A Landau-level droplet of 20 bosons at L = 25 with V₀, V₂ and V₄ repulsion: bounds from smaller clusters

20 bosons in the plane are restricted to one Landau level, with orbitals of angular momentum 0, 1, 2, … and total angular momentum L = 25, which leaves 1,946 states. A pair of relative angular momentum m (even) has the energy V_m = 1 at m = 0, 0.5 at m = 2, 0.25 at m = 4 and 0 beyond. Bound the least interaction energy E.

Bounds are rounded outwards (lower ones down, upper ones up), the certificate's constant down, and the first term of each S(x) up. Gaps come from the printed numbers.

The energy is Σ V_m n_m, where n_m ≥ 0 is the mean number of pairs with that m, so conditions on the n_m bound it from below. The m of the 190 pairs sum to 20/2 times the part of L that isn't in the centre of mass, so Σ m n_m ≤ 20·25/2 = 250, a mean m ≤ 25/19. The optimum, on the convex hull of V_m, is n₀ = 65 and n₂ = 125, with V₀ = 1 and V₂ = 0.5, so E ≥ 65·1 + 125·0.5 → 127.50.

The guiding-centre structure factor at wave number √x is a mean square. Averaged over directions, that says S(x) = 10 exp(x/2) + Σ n_m L_m(x) ≥ 0, with Laguerre's L_m. With the first term rounded up, that optimum has S(2) ≈ 27.19 + 65·1.000 + 125·(−1.000) ≈ −32.8. Imposing it at 19 points up to x = 5 gives 129.96, at n₀ ≈ 74.84, n₂ ≈ 105.31 and n₄ = 9.843 (rounded afterwards). The rounded certificate is V_m ≥ 0.925 − 0.175 m + 0.075 L_m(2) for m = 0, 2, …, 24, so E ≥ 190·0.925 − 0.175·250 − 0.075·27.19 ≥ 129.96.

Clusters give another bound. Let e_k(M) be the least energy of k particles with angular momentum M. Any k of the 20 have the same energy per pair as the whole, and a mean internal M ≤ 25(k − 1)/19, so the lower convex hull of e_k over all M ≤ 25 bounds that energy. Only M near the mean are listed, but the hull also takes in the others, bounded by diagonalization or by the hull for k − 1.
k = 3, mean M ≤ 50/19: for M = 0 to 7, e₃ ≥ 3, 3, 2.25, 1.875, 1.7812, 1.5468, 1.125, 1.1249. The one internal state at M = 0 has 3 V₀. The one internal state at M = 3 has (3 V₀ + 9 V₂)/4. The hull rests on M = 0 and 3, so E ≥ (190/3)·[(7/57)·3 + (50/57)·1.875] ≥ 127.50.
k = 4, mean M ≤ 75/19: for M = 0 to 8, e₄ ≥ 6, 5.9999, 5, 4.5, 4, 3.9999, 3.3454, 3.0937, 2.683. The hull rests on M = 0 and 4, so E ≥ (190/6)·[(1/76)·6 + (75/76)·4] ≥ 127.50.
k = 5, mean M ≤ 100/19: for M = 1 to 10, e₅ ≥ 9.9999, 8.75, 8.125, 7.5, 6.875, 6.5783, 6.1992, 5.6017, 5.2526, 4.8575. The hull rests on M = 5 and 8, so E ≥ (190/10)·[(52/57)·6.875 + (5/57)·5.6017] ≥ 128.50.
k = 6, mean M ≤ 125/19: for M = 2 to 11, e₆ ≥ 13.5, 12.75, 12, 11.25, 10.5, 10.3422, 9.5589, 9.022, 8.4837, 8.1176. The hull rests on M = 6 and 10, so E ≥ (190/15)·[(65/76)·10.5 + (11/76)·8.4837] ≥ 129.30.
k = 7, mean M ≤ 150/19: for M = 3 to 12, e₇ ≥ 18.375, 17.5, 16.625, 15.75, 14.875, 14.5311, 13.8513, 13.1247, 12.5534, 11.9673. The hull rests on M = 7 and 10, so E ≥ (190/21)·[(40/57)·14.875 + (17/57)·13.1247] ≥ 129.86.
k = 8, mean M ≤ 175/19: for M = 5 to 14, e₈ ≥ 23, 22, 21, 20, 19.705, 18.8155, 18.0283, 17.3235, 16.7537, 16.0104. The hull rests on M = 8 and 12, so E ≥ (190/28)·[(53/76)·20 + (23/76)·17.3235] ≥ 130.21.

From above, the best single configuration, in the orbitals 1¹⁹ 6¹ (exponents are occupations), has n₀, n₂, …, n₁₄ ≈ 87.58, 93.52, 1.48, 7.42, 0, 0, 0, 0 and, from all its unrounded n_m, E ≤ 134.71. Diagonalization gives 82.15, 97.79, 3.09, 6.83, 0.14, 0.0001, 2×10⁻⁷, 0.00 and E ≤ 131.83.
bound | largest matrix | E ≥ | gap/131.83 | time
pairs | 1 | 127.50 | 3.3% | –
pairs and S(x) | 1 | 129.96 | 1.4% | 10 ms
k = 3 | 8 | 127.50 | 3.3% | 8 ms
k = 4 | 15 | 127.50 | 3.3% | 7 ms
k = 5 | 57 | 128.50 | 2.5% | 10 ms
k = 6 | 163 | 129.30 | 1.9% | 30 ms
k = 7 | 436 | 129.86 | 1.5% | 0.1 s
k = 8 | 1090 | 130.21 | 1.2% | 1 s

For L = 22 to 27, the best of these methods, rerun at each L, put E in [135.23, 137.37], [133.56, 135.21], [131.89, 133.39], [130.21, 131.83], [128.54, 130.35], [126.87, 128.54]. So it falls strictly on reaching L = 23, 24 and 25, where the lowest state can't be a centre-of-mass excitation.